Bound states of a network with three attractive vertices and three leads

The wires are AB, EG, FH, FI, GJ of length 1; AH, BC, BD, CF, DE, FN, IK, JL, JM, MN of length 2. Half-infinite leads start at B, E and F. A continuous ψ has the energy ∫ψ′² + Σαψ(vertex)², with α = −2 at C and H; α = −1 at D; α = 0 at B, E, F, J, K and L; α = 1 at A, G, I, M and N. Count the levels λ = −κ² below the continuum, and bound them.

Bounds on λ and κ are rounded outwards (lower ones down, upper ones up), and for the supersolution κ coth κℓ is rounded down and κ/sinh κℓ up. Percentages and factors come from the printed bounds, and are rounded up.

For given vertex values, named after the vertices, the least energy is approached with ψ linear on the wires and nearly constant on the leads:

5A²/2 + 2B² − C² + 3E²/2 + 3F² + 3G² − H²/2 + 5I²/2 + 2J² + K²/2 + L²/2 + 2M² + 2N² − 2AB − AH − BC − BD − CF − DE − 2EG − 2FH − 2FI − FN − 2GJ − IK − JL − JM − MN
= (1/2)(K − I)² + 2(I − F/2)² + (1/2)(L − J)² + (5/2)(A − 2B/5 − H/5)² − (C + B/2 + F/2)² + (3/2)(E − D/3 − 2G/3)² − (1/6)(D + 3B + 2G)² + 3(G + B/3 − J/3)² − (3/5)(H + B/3 + 5F/3)² + (37/12)(B + 7F/37 + 4J/37)² + (478/111)(F − 7J/478 − 111N/956)² + (270/239)(J − 239M/540 − 7N/1080)² + (1921/1080)(M − 1087N/3842)² + (27655/15368)N².

With three negative squares, there are exactly three negative levels.

Cutting every wire at its midpoint lowers all levels, and forcing ψ = 0 at a vertex's neighbours raises the lowest. Either way, each attractive vertex is left at the centre of a star, whose κ solves one equation.

vertex | cut star | pinned star
C | κ[2 tanh(κ)] = 2, κ ≤ 1.2 | κ[2 coth(2κ)] = 2, κ ≥ 0.957
D | κ[2 tanh(κ)] = 1, κ ≤ 0.772 | unbound: Σ1/ℓ = 1 ≥ 1
H | κ[tanh(κ/2) + tanh(κ)] = 2, κ ≤ 1.362 | κ[coth(κ) + coth(2κ)] = 2, κ ≥ 0.742

So −1.86 ≤ λ₁ ≤ −0.915.

For given vertex values, the least energy plus κ²∫ψ² is a quadratic form. Its matrix Q has the diagonal α + κ×(leads) + Σκ coth κℓ and the off-diagonals −κ/sinh κℓ. At κ = 0.99, (κ coth κℓ, κ/sinh κℓ) is (1.307, 0.854) for ℓ = 1; (1.028, 0.279) for ℓ = 2. Rounded down and applied to (3, 4, 50, 2, 1, 6, 1, 18, 2, 1, 1, 1, 1, 1), Q gives

A: 3.335×3 − 0.854×4 − 0.279×18 = 1.567
B: 4.353×4 − 0.854×3 − 0.279×(50 + 2) = 0.342
C: 0.056×50 − 0.279×(4 + 6) = 0.01
D: 1.056×2 − 0.279×(4 + 1) = 0.717
E: 3.325×1 − 0.279×2 − 0.854×1 = 1.913
F: 5.660×6 − 0.279×(50 + 1) − 0.854×(18 + 2) = 2.651
G: 3.614×1 − 0.854×(1 + 1) = 1.906
H: 0.335×18 − 0.279×3 − 0.854×6 = 0.069
I: 3.335×2 − 0.854×6 − 0.279×1 = 1.267
J: 3.363×1 − 0.854×1 − 0.279×(1 + 1) = 1.951
K: 1.028×1 − 0.279×2 = 0.47
L: 1.028×1 − 0.279×1 = 0.749
M: 3.056×1 − 0.279×(1 + 1) = 2.498
N: 3.056×1 − 0.279×(6 + 1) = 1.103

Such a positive vector with no negative row (a supersolution) makes Q positive semidefinite, so λ₁ ≥ −0.9801. In general Q has one negative pivot for each level below −κ². Take the pivots from A to N.

At κ = 0.986 they are 3.33, 4.12, 0.031, 1.02, 3.24, 3.08, 3.38, 0.041, 1.58, 3.14, 0.975, 1.00, 3.02, 2.62, and at 0.985 the negative one is I's −0.15, so −0.9722 ≤ λ₁ ≤ −0.9702.
At κ = 0.874 they are 3.17, 3.73, −0.169, 0.835, 2.93, 5.80, 3.22, 0.0080, 0.846, 2.86, 0.812, 0.894, 2.82, 1.61, and at 0.873 the negative ones are C's −0.17 and N's −6.8, so −0.7639 ≤ λ₂ ≤ −0.7621.
At κ = 0.397 they are 2.65, 2.29, −0.887, 0.122, 0.381, 3.84, 0.568, −0.738, 2.44, 0.680, 0.514, 0.300, 1.60, 2.05, and at 0.396 the negative ones are C's −0.89, H's −0.77 and L's −0.33, so −0.15761 ≤ λ₃ ≤ −0.15681.

Against those upper bounds, κ² of the deepest cut stars overstates the binding energies by at most 92%, 89% and a factor of 3.9, and the supersolution, with κ set just above the numerical ground state's, overstates the first by at most 1.1%.